Building Bazley's bound for ¹Σ⁺, ³Σ⁺ and ³Π in BeH₄⁶⁺ (line, R = 1.5 bohr)

Two electrons move in the continuum around fixed nuclei: Be, H(1), H(2), H(3) and H(4) lie on a line in that order, with spacing R, where R = 1.5. In atomic units Ĥ = h₁ + h₂ + 1/r₁₂, with h = −∇²/2 − 4/r_Be − 1/r_H(1) − 1/r_H(2) − 1/r_H(3) − 1/r_H(4). Energies omit the nuclear repulsion, 3·1/1.5 + 4/1.5 + 2·1/3 + 4/3 + 1/4.5 + 4/4.5 + 4/6 ≈ 8.444. The point group is C∞v, of whose rotations about the z axis only multiples of 45° are used to sort the states. In each of the sectors ¹Σ⁺ (totally symmetric), ³Σ⁺ and ³Π (transforming like x), the levels are E₀ ≤ E₁ ≤ …, with each multiplet counted once. Which configurations carry the lower bound on E₀?

Bounds are rounded outwards (lower ones down, upper ones up). Gaps and percentages come from the printed numbers.

The states of h below −1.35 are counted by the eigenvalues above 1 of its Birman–Schwinger kernel. Expanding that in 1925 Sturmians, with a bound on the rest, shows that eigenvalue number 30 is at most 0.996, so there are only 29: 11×σ + 6×π + 2×δ + φ. Gaussian orbitals |i⟩ approximate those, and 7×σ + δ + 2×π more, marked °, allow for correlation. Bounds on their residuals prove h ≥ Σ eᵢ|i⟩⟨i| − 1.35(1 − P), where P projects on all 42. These are the main ones used below, with their radius about the centre of charge, their mean inverse distance from each kind of centre (which shows where they sit) and their e:

orbital | √⟨r²⟩ | ⟨1/r_Be⟩ | ⟨1/r_H(1)⟩ | ⟨1/r_H(2)⟩ | ⟨1/r_H(3)⟩ | ⟨1/r_H(4)⟩ | e
1σ | 1.91 | 4.01 | 0.67 | 0.33 | 0.22 | 0.17 | −9.428
2σ | 1.24 | 0.86 | 1.40 | 0.61 | 0.32 | 0.21 | −4.139
1π | 2.09 | 1.02 | 0.64 | 0.35 | 0.23 | 0.17 | −3.336
3σ | 1.90 | 0.45 | 0.61 | 1.14 | 0.76 | 0.37 | −3.279
4σ | 2.8 | 1.05 | 0.46 | 0.28 | 0.20 | 0.15 | −3.057
5σ | 2.8 | 0.42 | 0.53 | 0.61 | 0.93 | 0.63 | −2.719
2π | 2.1 | 0.49 | 0.60 | 0.55 | 0.36 | 0.24 | −2.392
7σ | 2.9 | 0.43 | 0.46 | 0.53 | 0.45 | 0.47 | −2.074
4π | 3.4 | 0.49 | 0.38 | 0.28 | 0.22 | 0.17 | −1.814
9σ | 4.2 | 0.50 | 0.31 | 0.22 | 0.17 | 0.14 | −1.654
10σ | 3.7 | 0.35 | 0.39 | 0.45 | 0.66 | 0.45 | −1.601
6π | 3.8 | 0.33 | 0.33 | 0.32 | 0.32 | 0.29 | −1.424
12σ° | 2.7 | 0.60 | 0.71 | 0.74 | 0.39 | 0.24 | −1.218
7π° | 2.6 | 0.94 | 0.71 | 0.35 | 0.23 | 0.17 | −0.883
8π° | 2.4 | 1.82 | 0.62 | 0.34 | 0.23 | 0.18 | −0.356
16σ° | 2.4 | 1.20 | 1.82 | 0.54 | 0.31 | 0.20 | −0.235
18σ° | 1.9 | 4.76 | 0.88 | 0.38 | 0.25 | 0.18 | 3.164

Without repulsion a configuration has its bare energy, the sum of its e. A state with an electron outside P is only known to lie above −9.428 − 1.35 = −10.778, a ceiling on every bound from these orbitals. Bazley's projection restores part of the repulsion: by Cauchy–Schwarz, 1/r₁₂ is at least the operator that is (Q r₁₂ Q)⁻¹ on a set Q of configurations and 0 elsewhere, so that replacement lowers every level. A bound is set either by an eigenvalue of the matrix inside Q or by something left outside. Q starts from the lowest configuration. Each later step adds the lowest one outside if that holds the bound down, and otherwise the one that gains most at that step. The first few give a certificate: with their bare energies D on a diagonal and a rounded matrix M ≥ Q r₁₂ Q, completing squares in D + M⁻¹ − x leaves as many negative ones as there are eigenvalues below x. That is done with the exact M⁻¹ and shown rounded, without terms under 0.0005, and rounding M and x can leave it a little below the table's row for the same configurations. The conclusions use each table's last row, and not these short certificates.

¹Σ⁺ has 18·19/2 (σ⊗σ) + 8·9/2 (π⊗π) + 3·4/2 (δ⊗δ) + 1·2/2 (φ⊗φ) = 214 configurations. From above, 128 correlated Gaussians give −16.4456, which leaves 2.4104 to recover from bare (1σ)².

added to Q | its bare energy | bound set by | E₀ ≥ | recovered
(1σ)² | −9.428 − 9.428 = −18.856 | Q's matrix | −17.024 | 76.0%
1σ 4σ | −9.428 − 3.057 = −12.485 | Q's matrix | −16.988 | 77.5%
1σ 18σ° | −9.428 + 3.164 = −6.264 | Q's matrix | −16.953 | 78.9%
1σ 2σ | −9.428 − 4.139 = −13.567 | Q's matrix | −16.935 | 79.7%
1σ 12σ° | −9.428 − 1.218 = −10.646 | Q's matrix | −16.924 | 80.2%
1σ 9σ | −9.428 − 1.654 = −11.082 | Q's matrix | −16.913 | 80.6%
1σ 16σ° | −9.428 − 0.235 = −9.663 | Q's matrix | −16.903 | 81.0%
all 214 |  | Q's matrix | −16.705 | 89.2%

For the first three, with x = −16.959:

rows of M | rows of M⁻¹, to four decimals | diagonal of D + M⁻¹ − x
0.547  −0.129  −0.089 | 1.9094  0.1868  0.2287 | 0.0124
−0.129  1.392  −0.060 | 0.1868  0.7390  0.0770 | 5.2130
−0.089  −0.060  0.792 | 0.2287  0.0770  1.2942 | 11.9892

The quadratic form is about 11.989(v₃ + 0.019v₁ + 0.006v₂)² + 5.213(v₂ + 0.036v₁)² + 0.0015v₁². Outside Q nothing is below 1σ 2σ at −13.567, so E₀ ≥ −16.959, against the table's −16.953.

³Σ⁺ has 18·17/2 (σ⊗σ) + 8·7/2 (π⊗π) + 3·2/2 (δ⊗δ) = 184 configurations. From above, 256 correlated Gaussians give −12.8404, which leaves 0.7266 to recover from bare 1σ 2σ.

added to Q | its bare energy | bound set by | E₀ ≥ | recovered
1σ 2σ | −9.428 − 4.139 = −13.567 | Q's matrix | −12.939 | 86.4%
1σ 3σ | −9.428 − 3.279 = −12.707 | Q's matrix | −12.926 | 88.2%
1σ 5σ | −9.428 − 2.719 = −12.147 | Q's matrix | −12.922 | 88.8%
1σ 7σ | −9.428 − 2.074 = −11.502 | Q's matrix | −12.917 | 89.5%
1σ 12σ° | −9.428 − 1.218 = −10.646 | Q's matrix | −12.913 | 90.0%
1σ 10σ | −9.428 − 1.601 = −11.029 | Q's matrix | −12.910 | 90.4%
1σ 18σ° | −9.428 + 3.164 = −6.264 | Q's matrix | −12.907 | 90.8%
all 184 |  | Q's matrix | −12.887 | 93.6%

For the first three, with x = −12.923:

rows of M | rows of M⁻¹, to four decimals | diagonal of D + M⁻¹ − x
1.591  −0.485  −0.181 | 0.6732  0.1231  0.0624 | 0.0292
−0.485  3.146  −0.973 | 0.1231  0.3672  0.0980 | 0.5832
−0.181  −0.973  3.871 | 0.0624  0.0980  0.2859 | 1.0619

The quadratic form is about 1.062(v₃ + 0.059v₁ + 0.092v₂)² + 0.574(v₂ + 0.204v₁)² + 0.0015v₁². Outside Q nothing is below 1σ 4σ at −12.485, so E₀ ≥ −12.923, against the table's −12.922.

³Π has 18·8 (σ⊗π) + 8·3 (π⊗δ) + 3·1 (δ⊗φ) = 171 configurations. From above, 256 correlated Gaussians give −11.8790, which leaves 0.8850 to recover from bare 1σ 1π.

added to Q | its bare energy | bound set by | E₀ ≥ | recovered
1σ 1π | −9.428 − 3.336 = −12.764 | Q's matrix | −12.003 | 86.0%
1σ 4π | −9.428 − 1.814 = −11.242 | Q's matrix | −11.989 | 87.6%
1σ 7π° | −9.428 − 0.883 = −10.311 | Q's matrix | −11.981 | 88.5%
1σ 8π° | −9.428 − 0.356 = −9.784 | Q's matrix | −11.972 | 89.5%
1σ 2π | −9.428 − 2.392 = −11.820 | Q's matrix | −11.966 | 90.2%
1σ 6π | −9.428 − 1.424 = −10.852 | Q's matrix | −11.961 | 90.7%
1π 4σ | −3.336 − 3.057 = −6.393 | Q's matrix | −11.957 | 91.2%
all 171 |  | Q's matrix | −11.930 | 94.2%

For the first three, with x = −11.982:

rows of M | rows of M⁻¹, to four decimals | diagonal of D + M⁻¹ − x
1.314  −0.316  −0.123 | 0.7965  0.1104  0.0948 | 0.0145
−0.316  2.771  −0.572 | 0.1104  0.4031  0.1437 | 1.1431
−0.123  −0.572  1.699 | 0.0948  0.1437  0.6438 | 2.3148

The quadratic form is about 2.315(v₃ + 0.041v₁ + 0.062v₂)² + 1.134(v₂ + 0.092v₁)² + 0.0009v₁². Outside Q nothing is below 1σ 2π at −11.820, so E₀ ≥ −11.982, against the table's −11.981.

Taking out of the full Q every configuration with an orbital of one symmetry lowers the bounds by:

orbitals | ¹Σ⁺ | ³Σ⁺ | ³Π
σ | 2.151 (to bare (1σ)²) | 0.680 (to bare 1σ 2σ) | 0.834 (to bare 1σ 1π)
π | 0.047 | 0.004 | 0.834 (to bare 1σ 1π)
δ | 0.001 | under 0.001 | 0.007
φ | under 0.001 | unused | under 0.001

The full bounds took 29 s. In the vector that attains each (uncertified), the slack comes from the projected repulsion and from replacing h by e. Those two parts reach from the unrounded bound up to that vector's own true energy, and so need not add up to the gap to the Gaussians' upper bound. That gap is also given relative to the ionization energy (the ion's ground energy, from a separate trial function, less this level's upper bound: −9.393 + 16.445 = 7.052 for ¹Σ⁺, −9.393 + 12.840 = 3.447 for ³Σ⁺, −9.393 + 11.879 = 2.486 for ³Π).

sector | leading weights | true − projected repulsion | ⟨h₁ + h₂⟩ − bare | gap
¹Σ⁺ | (1σ)² 0.988, 1σ 4σ 0.0034, 1σ 2σ 0.0027 | 2.2737 − 2.0648 = 0.2089 | 0.0724 | 0.2594 (3.7%)
³Σ⁺ | 1σ 2σ 0.932, 1σ 3σ 0.061, 1σ 5σ 0.0031 | 0.6174 − 0.6141 = 0.0033 | 0.0441 | 0.0466 (1.4%)
³Π | 1σ 1π 0.936, 1σ 2π 0.044, 1σ 4π 0.013 | 0.7647 − 0.7560 = 0.0087 | 0.0481 | 0.0510 (2.1%)